Ising network of five spins with a staggered mode

With Pauli matrices X, Y, Z, and no cut-off on the quanta, whose energy is the unit,
H = h + a†a + gV(a + a†), g = 0.2,
h = 0.5(X₁ + X₂ + X₃ + X₄ + X₅) − 0.25(Z₁Z₂ + Z₁Z₄ + Z₂Z₃ + Z₂Z₅ + Z₃Z₄ + Z₃Z₅ + Z₄Z₅),
V = Z₁ − Z₂ + Z₃ − Z₄ + Z₅.
Enclose the lowest energy E.

Bounds are rounded outwards (lower ones down, upper ones up). Gaps come from the printed numbers.

h has the lowest level −2.80955. With |A|² = A†A, dropping |a + gV|² leaves h − 0.04V² ≥ −2.937, where
V² = 5 − 2(Z₁Z₂ − Z₁Z₃ + Z₁Z₄ − Z₁Z₅ + Z₂Z₃ − Z₂Z₄ + Z₂Z₅ + Z₃Z₄ − Z₃Z₅ + Z₄Z₅).
The bound ignores the commutators
C = [h, V] = −i(Y₁ − Y₂ + Y₃ − Y₄ + Y₅),
D = [V, C] = −2(X₁ + X₂ + X₃ + X₄ + X₅),
C†C = 5 − 2(Y₁Y₂ − Y₁Y₃ + Y₁Y₄ − Y₁Y₅ + Y₂Y₃ − Y₂Y₄ + Y₂Y₅ + Y₃Y₄ − Y₃Y₅ + Y₄Y₅).

Eigenstates have ⟨[H, Va]⟩ = ⟨(C − V)a − gV²⟩ = 0. Adding cg times this and its adjoint turns the square into |a + g(1 − c)V − gcC|², and leaves h − g²[(1 + c²)V² − c(1 − c)D + c²C†C]. Its lowest level, a lower bound on E for any c, is at least −2.901 at c = 0.15, −2.897 at 0.2, −2.896 at 0.25, −2.898 at 0.3 and −2.914 at 0.4 (near the best of eleven values tried, 20 ms in all). For c = 0.25 the operator is
h − 0.0425V² + 0.0075D − 0.0025C†C = −0.225 + 0.485(X₁ + X₂ + X₃ + X₄ + X₅) + 0.005(Y₁Y₂ − Y₁Y₃ + Y₁Y₄ − Y₁Y₅ + Y₂Y₃ − Y₂Y₄ + Y₂Y₅ + Y₃Y₄ − Y₃Y₅ + Y₄Y₅) − 0.165(Z₁Z₂ + Z₁Z₄ + Z₂Z₃ + Z₂Z₅ + Z₃Z₄ + Z₄Z₅) − 0.085(Z₁Z₃ + Z₁Z₅ + Z₂Z₄) − 0.335Z₃Z₅.

The adiabatic bound works with the coordinate q = (a + a†)/2 instead. The zero-point energy of an oscillator of frequency κ gives a†a ≥ (1 − κ²)q² − (1 − κ)/2, and what is left can be minimized at each q. The lowest level of h + 0.4qV is concave in q, so it lies above its chords, and its slope is at most 2 in size. At q = 0, ±0.2, …, ±1.2 it is at least −2.81, −2.828, −2.878, −2.955, −3.053, −3.173, −3.314. With κ = 0.65 the worst piece is −2.81 − 0.09q + 0.5775q² − 0.175, at q ≈ 0.078, so E ≥ −2.989. A finer and wider grid gives −2.925 at κ = 0.8, and a coherent state at q = 0 gives E ≤ −2.809.

Ritz gives −2.8597 with 1 quantum, −2.86456 with 2 and −2.8651018 with 4. From below, E ≥ x if every 32×32 pivot Fₙ = h + n − x − (n + 1)g²VFₙ₊₁⁻¹V is positive, where a completed square shows Fₙ ≥ n/2 for large n. With that and Ritz at 16 quanta, E is in [−2.8651060, −2.8651059] (60 ms). Relative to the shift from h's level (≈ 0.0556) the gaps are 129% (square), 56% (commutator) and 108% (adiabatic).

uncertified means | h | V² | D | C†C
lowest level at c = 0 | −2.79 | 3.54 | 8.62 | 5.80
at c = 0.25 | −2.80 | 3.46 | 8.53 | 5.85
Ritz state, with ⟨a†a⟩ ≈ 0.034 | −2.77 | 3.26 | 8.30 | 6.49

As g varies, with the lower bounds on the left:
g | square | commutator (c) | adiabatic (κ) | E | coherent state
0.05 | −2.817 | −2.815 (0.25) | −2.818 (0.985) | [−2.813, −2.812] | −2.809
0.1 | −2.839 | −2.830 (0.25) | −2.840 (0.94) | [−2.823, −2.822] | −2.809
0.15 | −2.878 | −2.856 (0.25) | −2.874 (0.88) | [−2.840, −2.839] | −2.809
0.2 | −2.937 | −2.896 (0.25) | −2.925 (0.8) | [−2.866, −2.865] | −2.809
0.3 | −3.151 | −3.054 (0.25) | −3.091 (0.5) | [−2.964, −2.963] | −2.809
0.4 | −3.751 | −3.655 (0.15) | −3.827 (0.1) | [−3.447, −3.446] | −3.343